Hydrogen in a lens-shaped cavity and an electric field

Hard paraboloids keep an electron to r + z < 3 and r − z < 6, with H = −½∇² − 1/r − 0.2z, in atomic units. Enclose E, the lowest level with L_z = 1, in the 3D continuum.

Bounds are rounded outwards (lower ones down, upper ones up), as are the least and greatest ratios before they are added. Gaps come from the printed numbers.

The cavity runs from z = −3 to 1.5, so the free atom gives E ≥ −0.125 − 0.3.

With ξ = r + z, η = r − z and ψ = (x + iy) f(ξ)g(η), r(H − ε)ψ/ψ = α(ξ) + β(η) − 1, where
  αf = −ξf″ − 2f′ + (−0.05ξ² − ½εξ)f,
  βg = −ηg″ − 2g′ + (0.05η² − ½εη)g.
For positive f and g that vanish at the wall, min α + min β ≥ 1 proves E ≥ ε, and max α + max β ≤ 1 proves E ≤ ε, since (H − ε)ψ/ψ then has one sign (Barta). Put ξ = 3t in f and η = 6t in g, with derivatives in t from now on. When a quotient's numerator and denominator are expanded in t^j(1 − t)^(n − j), it is a weighted mean of the ratios of their coefficients.

At ε = 0.64:
  αf = −(1/3)t f″ − (2/3)f′ − (0.96t + 0.45t²)f, and a finite α needs f″(1) = −2f′(1),
  f = (1 − t)(5 − t − t²) = 5 − 6t + t³,
  α = (4 − 0.8t − 1.29t² + 1.41t³ + 0.45t⁴)/(5 − t − t²),
  with ratios 4/5 ≈ 0.80000, 15.2/19 ≈ 0.80000, 20.31/26 ≈ 0.78115, 12.43/15 ≈ 0.82867, 3.77/3 ≈ 1.25667.
  75βg = −12.5t g″ − 25g′ − (144t − 135t²)g, and a finite β needs g″(1) = −2g′(1),
  g = (1 − t)(9 + 3t − 13t² + 3t³ + 7t⁴ − 5t⁵ + t⁶) = 9 − 6t − 16t² + 16t³ + 4t⁴ − 12t⁵ + 6t⁶ − t⁷,
  β = (150 + 54t − 267t² + 227t³ + 263t⁴ − 1303t⁵ + 1665t⁶ − 819t⁷ + 135t⁸)/[75(9 + 3t − 13t² + 3t³ + 7t⁴ − 5t⁵ + t⁶)],
  with ratios 150/675 ≈ 0.22222, 1254/5625 ≈ 0.22293, 4311/19500 ≈ 0.22108, 8159/36900 ≈ 0.22111, 9783/42150 ≈ 0.23210, 6969/30150 ≈ 0.23114, 2933/13350 ≈ 0.21970, 765/3375 ≈ 0.22667, 105/375 ≈ 0.28000.
Since 0.7811 + 0.2197 > 1, E ≥ 0.64.

At ε = 0.8:
  αf = −(1/3)t f″ − (2/3)f′ − (1.2t + 0.45t²)f,
  f = (1 − t)(7 − 2t − t²) = 7 − 9t + t² + t³,
  α = (6 − 4.4t − 0.75t² + 2.1t³ + 0.45t⁴)/(7 − 2t − t²),
  with ratios 6/7 ≈ 0.857, 19.6/26 ≈ 0.754, 22.05/35 ≈ 0.630, 11.4/20 ≈ 0.570, 3.4/4 ≈ 0.850.
  βg = −(1/6)t g″ − (1/3)g′ − (2.4t − 1.8t²)g,
  g = (1 − t)(3 + 2t − 5t² + 2t³) = 3 − t − 7t² + 7t³ − 2t⁴,
  β = (1/3 + (2/15)t − (91/15)t² + 15.6t³ − 13.8t⁴ + 3.6t⁵)/(3 + 2t − 5t² + 2t³),
  with ratios (1/3)/3 ≈ 0.111, 1.8/17 ≈ 0.106, −2.2/33 ≈ −0.067, (23/15)/29 ≈ 0.053, 1.4/12 ≈ 0.117, −0.2/2 ≈ −0.100.
Since 0.86 + 0.12 < 1, E ≤ 0.8.

Polynomials fitted to flatten α and β do better, and are checked exactly. Numerical solutions guide the fits and each ε. The ranges are taken at ε ≈ E, and gaps are relative to the rise 0.791 above the free level. Degree 2 gave no enclosure.
degree | range of α | range of β | lower | upper | relative gap | seconds
3 | 0.16 | 0.51 | 0.55 | 1.41 | 1.1 | 0.2
4 | 0.035 | 0.11 | 0.61 | 0.72 | 0.14 | 0.1
6 | 4.1e-4 | 0.0069 | 0.6641 | 0.6688 | 0.0059 | 0.1
8 | 2.3e-6 | 1.5e-4 | 0.666336 | 0.666430 | 1.2e-4 | 0.2
11 | 9.1e-10 | 3.9e-7 | 0.66638234 | 0.66638259 | 3.2e-7 | 0.2
15 | 7.4e-15 | 3.7e-11 | 0.666382466388 | 0.666382466414 | 3.3e-11 | 0.3
α and β approach the separation constants 0.8039 and 0.1961 (uncertified).

Varying the limit on r + z:
limit on r + z | lower | upper
2.1 | 1.10296 | 1.10297
2.7 | 0.78428 | 0.78429
3 | 0.66638 | 0.66639
4.2 | 0.34371 | 0.34372